Adding strictly correlated atoms to 7 sites of a square lattice

A finite lattice model has any number of atoms, at most one per site. The sites are A (0,0), B (2,0), C (0,1), D (2,1), E (0,2), F (1,2), G (2,2):

  A   B
  C   D
  E F G

The soft-core pair energy 200/(1 + r⁶/8) is rounded to w = 178, 100, 22, 12, 3 at squared distances r² = 1, 2, 4, 5, 8. For 0 ≤ x ≤ 0.8 the mean occupations are ρ = A 0.9, B 0.6, C 0.1 + x, D 0.9, E x, F 0.4, G 0.2 + x. A plan is a mixture of configurations (lists of occupied sites) with these means, and V(x) is the least mean repulsion of any plan.

The pair energies are
   B   C   D   E   F   G
A 22 178  12  22  12   3
B     12 178   3  12  22
C         22 178 100  12
D             12 100 178
E                178  22
F                    178

Lower bounds. For a potential u on the sites, let c be the least of repulsion minus summed u over the 128 configurations. Averaging over a plan gives V(x) ≥ c + Σ u_i ρ_i(x), a line of slope u_C + u_E + u_G. Each u below is optimal at the stated x, and a configuration that attains c is in brackets.
1. At x = 0, u = (203, 212, 203, 359, 37, 124, 193) has c = 249 − 811 = −562 (ABCG) and Σuρ = 741.5 + 433x, so V ≥ 179.5 + 433x.
2. At x = 0.8, u = (237, 237, 481, 481, 403, 559, 403) has c = 876 − 2242 = −1366 (ABCDEG) and Σuρ = 1140.7 + 1287x, so V ≥ −225.3 + 1287x.
3. Lines 1 and 2 cross at x ≈ 0.47, where u = (224, 225, 389, 390, 233, 311, 293) has c = 648 − 1539 = −891 (ABCDF) and Σuρ = 909.5 + 915x, so V ≥ 18.5 + 915x.
4. Lines 1 and 3 cross at x ≈ 0.33, where u = (224, 225, 312, 381, 156, 243, 225) has c = 648 − 1385 = −737 (ABCDF) and Σuρ = 852.9 + 693x, so V ≥ 115.9 + 693x.
5. Lines 2 and 3 cross at x ≈ 0.66, where u = (237, 237, 402, 481, 305, 461, 384) has c = 876 − 2046 = −1170 (ABCDEG) and Σuρ = 1089.8 + 1091x, so V ≥ −80.2 + 1091x.
6. Lines 1 and 4 cross at x ≈ 0.24, where u = (203, 212, 212, 368, 56, 143, 212) has c = 249 − 839 = −590 (ABCG) and Σuρ = 761.9 + 480x, so V ≥ 171.9 + 480x.
7. Lines 3 and 4 cross at x ≈ 0.44, where u = (224, 225, 312, 381, 156, 302, 284) has c = 648 − 1444 = −796 (ABCDF) and Σuρ = 888.3 + 752x, so V ≥ 92.3 + 752x.
8. Lines 3 and 5 cross at x ≈ 0.56, where u = (225, 225, 390, 469, 234, 390, 372) has c = 648 − 1699 = −1051 (ABCDF) and Σuρ = 1029 + 996x, so V ≥ −22 + 996x.
9. Lines 2 and 5 cross at x ≈ 0.74, where u = (237, 237, 402, 481, 324, 480, 403) has c = 876 − 2084 = −1208 (ABCDEG) and Σuρ = 1101.2 + 1129x, so V ≥ −106.8 + 1129x.
10. Lines 1 and 6 cross at x ≈ 0.16, where u = (203, 212, 212, 368, 46, 133, 202) has c = 249 − 829 = −580 (ABCG) and Σuρ = 755.9 + 460x, so V ≥ 175.9 + 460x.
11. Lines 4 and 6 cross at x ≈ 0.26, where u = (203, 212, 291, 368, 135, 222, 212) has c = 249 − 918 = −669 (ABCG) and Σuρ = 801.4 + 638x, so V ≥ 132.4 + 638x.
12. Lines 3 and 7 cross at x ≈ 0.45, where u = (224, 225, 380, 381, 224, 302, 284) has c = 648 − 1512 = −864 (ABCDF) and Σuρ = 895.1 + 888x, so V ≥ 31.1 + 888x.
13. Lines 5 and 8 cross at x ≈ 0.61, where u = (225, 225, 390, 469, 293, 449, 372) has c = 648 − 1758 = −1110 (ABCDF) and Σuρ = 1052.6 + 1055x, so V ≥ −57.4 + 1055x.
14. Lines 1 and 10 cross at x ≈ 0.13, where u = (212, 212, 212, 368, 37, 124, 193) has c = 424 − 1004 = −580 (ABCD) and Σuρ = 758.6 + 442x, so V ≥ 178.6 + 442x.

Upper bounds. At both ends, and wherever the highest line changes, a plan attains it:
x = 0: 0.4 ABD + 0.3 ADF + 0.1 ABDF + 0.1 ADG + 0.1 BCG costs 0.4·212 + 0.3·124 + 0.1·336 + 0.1·193 + 0.1·46 = 179.5.
Lines 1 and 14, x = 0.9/9 = 0.1: 0.2 ABDF + 0.2 ADF + 0.2 ADG + 0.1 ABCG + 0.1 ABD + 0.1 ABDE + 0.1 BCD costs 0.2·336 + 0.2·124 + 0.2·193 + 0.1·249 + 0.1·212 + 0.1·249 + 0.1·212 = 222.8.
Lines 14 and 10, x = 2.7/18 = 0.15: 0.25 ABDF + 0.2 ADG + 0.15 ABDE + 0.15 ADF + 0.1 ABCG + 0.1 BCD + 0.05 ACDG costs 0.25·336 + 0.2·193 + 0.15·249 + 0.15·124 + 0.1·249 + 0.1·212 + 0.05·405 = 244.9.
Lines 10 and 6, x = 4/20 = 0.2: 0.3 ABDF + 0.2 ABDE + 0.2 ACDG + 0.1 ADF + 0.1 ADG + 0.1 BCG costs 0.3·336 + 0.2·249 + 0.2·405 + 0.1·124 + 0.1·193 + 0.1·46 = 267.9.
Lines 6 and 11, x = 39.5/158 = 0.25: 0.35 ABDF + 0.25 ACDG + 0.15 ABDE + 0.1 ADEG + 0.1 BCG + 0.05 ADF costs 0.35·336 + 0.25·405 + 0.15·249 + 0.1·249 + 0.1·46 + 0.05·124 = 291.9.
Lines 11 and 4, x = 16.5/55 = 0.3: 0.3 ABDF + 0.2 ACDG + 0.2 ADEG + 0.1 ABCG + 0.1 ABDE + 0.1 BCDF costs 0.3·336 + 0.2·405 + 0.2·249 + 0.1·249 + 0.1·249 + 0.1·424 = 323.8.
Lines 4 and 7, x = 23.6/59 = 0.4: 0.3 ADEG + 0.2 ABCDF + 0.1 ABCG + 0.1 ABDEG + 0.1 ABDF + 0.1 ACDG + 0.1 BCDF costs 0.3·249 + 0.2·648 + 0.1·249 + 0.1·474 + 0.1·336 + 0.1·405 + 0.1·424 = 393.1.
Lines 7 and 12, x = 61.2/136 = 0.45: 0.3 ADEG + 0.25 ABCDF + 0.15 ABDEG + 0.1 ACDG + 0.1 BCDF + 0.05 ABCFG + 0.05 ABCG costs 0.3·249 + 0.25·648 + 0.15·474 + 0.1·405 + 0.1·424 + 0.05·551 + 0.05·249 = 430.7.
Lines 12 and 3, x = 12.6/27 = 7/15: 4/15 ABCDF + 4/15 ADEG + 1/6 ABDEG + 2/15 ACDG + 1/15 ABCFG + 1/15 BCDF + 1/30 BCEG costs (4/15)·648 + (4/15)·249 + (1/6)·474 + (2/15)·405 + (1/15)·551 + (1/15)·424 + (1/30)·249 = 445.5.
Lines 3 and 8, x = 40.5/81 = 0.5: 0.3 ABCDF + 0.3 ADEG + 0.1 ABCFG + 0.1 ABDEG + 0.1 ACDG + 0.1 BCDEG costs 0.3·648 + 0.3·249 + 0.1·551 + 0.1·474 + 0.1·405 + 0.1·639 = 476.
Lines 8 and 13, x = 35.4/59 = 0.6: 0.2 ABCDF + 0.2 ABDEG + 0.2 ACDEG + 0.1 ABCFG + 0.1 ACDFG + 0.1 ADEG + 0.1 BCDEG costs 0.2·648 + 0.2·474 + 0.2·639 + 0.1·551 + 0.1·795 + 0.1·249 + 0.1·639 = 575.6.
Lines 13 and 5, x = 22.8/36 = 19/30: 4/15 ACDEG + 7/30 ABDEG + 2/15 ABCDF + 2/15 ACDFG + 0.1 ABCFG + 0.1 BCDEG + 1/30 ABDEF costs (4/15)·639 + (7/30)·474 + (2/15)·648 + (2/15)·795 + 0.1·551 + 0.1·639 + (1/30)·551 = 18323/30.
Lines 5 and 9, x = 26.6/38 = 0.7: 0.2 ABCDEG + 0.2 ACDEG + 0.2 ACDFG + 0.1 ABCFG + 0.1 ABDEF + 0.1 ABDEG + 0.1 BCDEG costs 0.2·876 + 0.2·639 + 0.2·795 + 0.1·551 + 0.1·551 + 0.1·474 + 0.1·639 = 683.5.
Lines 9 and 2, x = 118.5/158 = 0.75: 0.35 ABCDEG + 0.15 ACDEG + 0.15 ACDFG + 0.1 ABCFG + 0.1 ADEFG + 0.1 BCDEG + 0.05 ABDEF costs 0.35·876 + 0.15·639 + 0.15·795 + 0.1·551 + 0.1·717 + 0.1·639 + 0.05·551 = 739.95.
x = 0.8: 0.5 ABCDEG + 0.2 ACDFG + 0.1 ACDEG + 0.1 ADEFG + 0.1 BCEFG costs 0.5·876 + 0.2·795 + 0.1·639 + 0.1·717 + 0.1·717 = 804.3.
Mixing neighbouring plans attains it in between, so V is exact throughout. Its greatest sag below its end-to-end chord is 100.25, and relative to that the largest gap was 67% with 2 lines, 23% with 3, 17% with 4, 4.9% with 5 to 7, 2.0% with 8 to 10, 0.74% with 11 or 12 and 0.30% with 13.

At a kink two potentials are optimal, so their difference stops a combination of counts n from fluctuating:
x | slope | in every optimal plan
0.1 | 433 → 442 | n(ACD) = 2
0.15 | 442 → 460 | n(EFG) − n(A) = 0
0.2 | 460 → 480 | n(EFG) = 1
0.25 | 480 → 638 | n(CEF) = 1
0.3 | 638 → 693 | 21n(ACEF) + 13n(BDG) = 68
0.4 | 693 → 752 | n(FG) = 1
0.45 | 752 → 888 | n(CE) = 1
7/15 | 888 → 915 | n(CDEFG) = 3
0.5 | 915 → 996 | 79n(DFG) + n(ACE) = 160
0.6 | 996 → 1055 | n(EF) = 1
19/30 | 1055 → 1091 | n(ABCDEFG) = 5
0.7 | 1091 → 1129 | n(EFG) = 2
0.75 | 1129 → 1287 | n(CEF) = 2
For any bias b between 480 and 638, V(x) − bx is least at x = 0.25. Of the slope's overall rise of 854, the kinks where the total number is sharp carry 55 at x = 0.3 (four atoms) and 36 at x = 19/30 (five atoms).